The order of the low levels of H₆⁴⁺ (2 × 3 ladder, R = 2 bohr)

Two electrons move in the continuum around fixed nuclei: H(1), H(2) and H(3) are one row of a square grid of spacing R, and H(4), H(5) and H(6) lie beside them in that order, where R = 2. In atomic units Ĥ = h₁ + h₂ + 1/r₁₂, with h = −∇²/2 − 1/r_H(1) − 1/r_H(2) − 1/r_H(3) − 1/r_H(4) − 1/r_H(5) − 1/r_H(6). Energies omit the nuclear repulsion, 7·1/2 + 4·1/2.8284 + 2·1/4 + 2·1/4.4721 ≈ 5.861. The point group is D2h, with H(1) at (−1.00, −2.00, 0) and H(2) at (−1.00, 0, 0) and the others placed by symmetry. Levels are numbered 1¹Ag, 2¹Ag, … in each sector. How much of their order can be proved?

Bounds are rounded outwards (lower ones down, upper ones up). Gaps come from the printed numbers.

The states of h below −0.787 are counted by the eigenvalues above 1 of its Birman–Schwinger kernel. Expanding that in 1710 Sturmians, with a bound on the rest, shows that eigenvalue number 31 is at most 0.985, so there are only 30: 8×ag + 5×b₂u + 5×b₃u + 3×b₁g + 4×b₁u + 2×b₃g + 2×b₂g + au. Gaussian orbitals |i⟩ approximate those, and b₃u + b₂u + 2×ag + b₃g + b₂g more allow for correlation. Bounds on their residuals prove h ≥ Σ eᵢ|i⟩⟨i| − 0.787(1 − P), where P projects on all 36. These are the main ones used below, with their radius about the centre of charge, their mean inverse distance from each kind of centre (which shows where they sit) and their e:

orbital | √⟨r²⟩ | ⟨1/r_H(1)⟩ | ⟨1/r_H(2)⟩ | e
1ag | 1.55 | 0.47 | 0.81 | −2.9008
1b₂u | 2.21 | 0.58 | 0.48 | −2.4510
1b₃u | 1.89 | 0.45 | 0.79 | −2.3430
2ag | 2.39 | 0.55 | 0.55 | −2.0658
1b₁g | 2.5 | 0.56 | 0.44 | −1.9156
1b₁u | 2.2 | 0.38 | 0.51 | −1.8373
2b₃u | 2.7 | 0.52 | 0.55 | −1.5585
3ag | 2.8 | 0.35 | 0.47 | −1.5228

Without repulsion a configuration has its bare energy, the sum of its e. A state with an electron outside P is only known to lie above −2.9008 − 0.787 = −3.6878, a ceiling on every bound from these orbitals. Bazley's projection restores part of the repulsion: by Cauchy–Schwarz, 1/r₁₂ is at least the operator that is (Q r₁₂ Q)⁻¹ on a set Q of configurations and 0 elsewhere, so that replacement lowers every level. Here Q holds all 1296 products, and the true Ĥ in the same space gives upper bounds (46 s). Each gap is relative to the level's distance below the one-electron ion at −2.899.

level | leading configuration (uncertified) | its bare energy | lower | upper | gap
1¹Ag | (1ag)² 93% | −2.9008 − 2.9008 = −5.8016 | −5.251 | −5.229 | 0.94%
1³B₂u | 1ag 1b₂u 98% | −2.9008 − 2.4510 = −5.3518 | −4.985 | −4.975 | 0.48%
1³B₃u | 1ag 1b₃u 98% | −2.9008 − 2.3430 = −5.2438 | −4.837 | −4.826 | 0.57%
1¹B₂u | 1ag 1b₂u 95% | −2.9008 − 2.4510 = −5.3518 | −4.830 | −4.802 | 1.5%
1¹B₃u | 1ag 1b₃u 89% | −2.9008 − 2.3430 = −5.2438 | −4.663 | −4.624 | 2.3%
2¹Ag | (1b₂u)² 45% | −2.4510 − 2.4510 = −4.9020 | −4.579 | −4.558 | 1.3%
1³Ag | 1ag 2ag 98% | −2.9008 − 2.0658 = −4.9666 | −4.577 | −4.560 | 1.0%
1¹B₁g | 1ag 1b₁g 54% | −2.9008 − 1.9156 = −4.8164 | −4.499 | −4.488 | 0.69%
1³B₁g | 1ag 1b₁g 90% | −2.9008 − 1.9156 = −4.8164 | −4.442 | −4.423 | 1.2%
2³B₁g | 1b₂u 1b₃u 90% | −2.4510 − 2.3430 = −4.7940 | −4.406 | −4.392 | 0.94%
3¹Ag | (1b₂u)² 46% | −2.4510 − 2.4510 = −4.9020 | −4.368 | −4.317 | 3.6%
1³B₁u | 1ag 1b₁u 97% | −2.9008 − 1.8373 = −4.7381 | −4.341 | −4.328 | 0.91%
1¹B₁u | 1ag 1b₁u 93% | −2.9008 − 1.8373 = −4.7381 | −4.274 | −4.247 | 2.0%
2¹B₁g | 1b₂u 1b₃u 51% | −2.4510 − 2.3430 = −4.7940 | −4.263 | −4.211 | 4.0%
4¹Ag | (1b₃u)² 80% | −2.3430 − 2.3430 = −4.6860 | −4.217 | −4.184 | 2.6%
2³B₂u | 1b₂u 2ag 96% | −2.4510 − 2.0658 = −4.5168 | −4.199 | −4.184 | 1.2%
2³B₃u | 1ag 2b₃u 47% | −2.9008 − 1.5585 = −4.4593 | −4.124 | −4.108 | 1.3%
2¹B₃u | 1ag 2b₃u 57% | −2.9008 − 1.5585 = −4.4593 | −4.115 | −4.099 | 1.3%
2³Ag | 1ag 3ag 94% | −2.9008 − 1.5228 = −4.4236 | −4.070 | −4.059 | 0.95%

The same calculation puts every other level at −4.041 or above, so exactly 10·1 + 9·3 = 37 states lie lower, counting each level's spin and spatial degeneracy. The proved order is 1¹Ag < 1³B₂u < {1³B₃u, 1¹B₂u} < 1¹B₃u < {2¹Ag, 1³Ag} < 1¹B₁g < 1³B₁g < 2³B₁g < {3¹Ag, 1³B₁u} < {1¹B₁u, 2¹B₁g, 4¹Ag, 2³B₂u} < {2³B₃u, 2¹B₃u} < 2³Ag, with chains of overlapping enclosures in braces. Within braces, 1¹B₁u lies below 4¹Ag and 2³B₂u; 2¹B₁g lies below 2³B₂u. Repulsion puts 1³B₁u below 2¹B₁g, although 1ag 1b₁u starts 0.0559 above 1b₂u 1b₃u.

Separate Temple–Lehmann bounds with correlated Gaussians narrow 1¹Ag to [−5.233059, −5.232919], 1³B₂u to [−4.9763422, −4.9762471], 1³B₃u to [−4.827686, −4.827544], 1³B₁g to [−4.42663, −4.42587] and 2³B₁g to [−4.39459, −4.39376].

Where one configuration makes up at least half of both a triplet and a singlet of the same symmetry, the best of these enclosures test Hund's rule. The means are those of the pure configuration in each spin:

configuration | levels | ⟨r₁₂⟩ | ⟨1/r₁₂⟩ | singlet − triplet | lower level
1ag 1b₂u | 1³B₂u, 1¹B₂u | 2.92, 2.09 | 0.390, 0.608 | [0.1462471, 0.1743422] | triplet
1ag 1b₃u | 1³B₃u, 1¹B₃u | 2.63, 1.86 | 0.432, 0.716 | [0.164544, 0.203686] | triplet
1ag 1b₁g | 1³B₁g, 1¹B₁g | 2.80, 2.71 | 0.407, 0.483 | [−0.07313, −0.06137] | singlet
1b₂u 1b₃u | 2³B₁g, 2¹B₁g | 2.76, 2.67 | 0.413, 0.494 | [0.13076, 0.18359] | triplet
1ag 1b₁u | 1³B₁u, 1¹B₁u | 2.68, 2.32 | 0.430, 0.549 | [0.054, 0.094] | triplet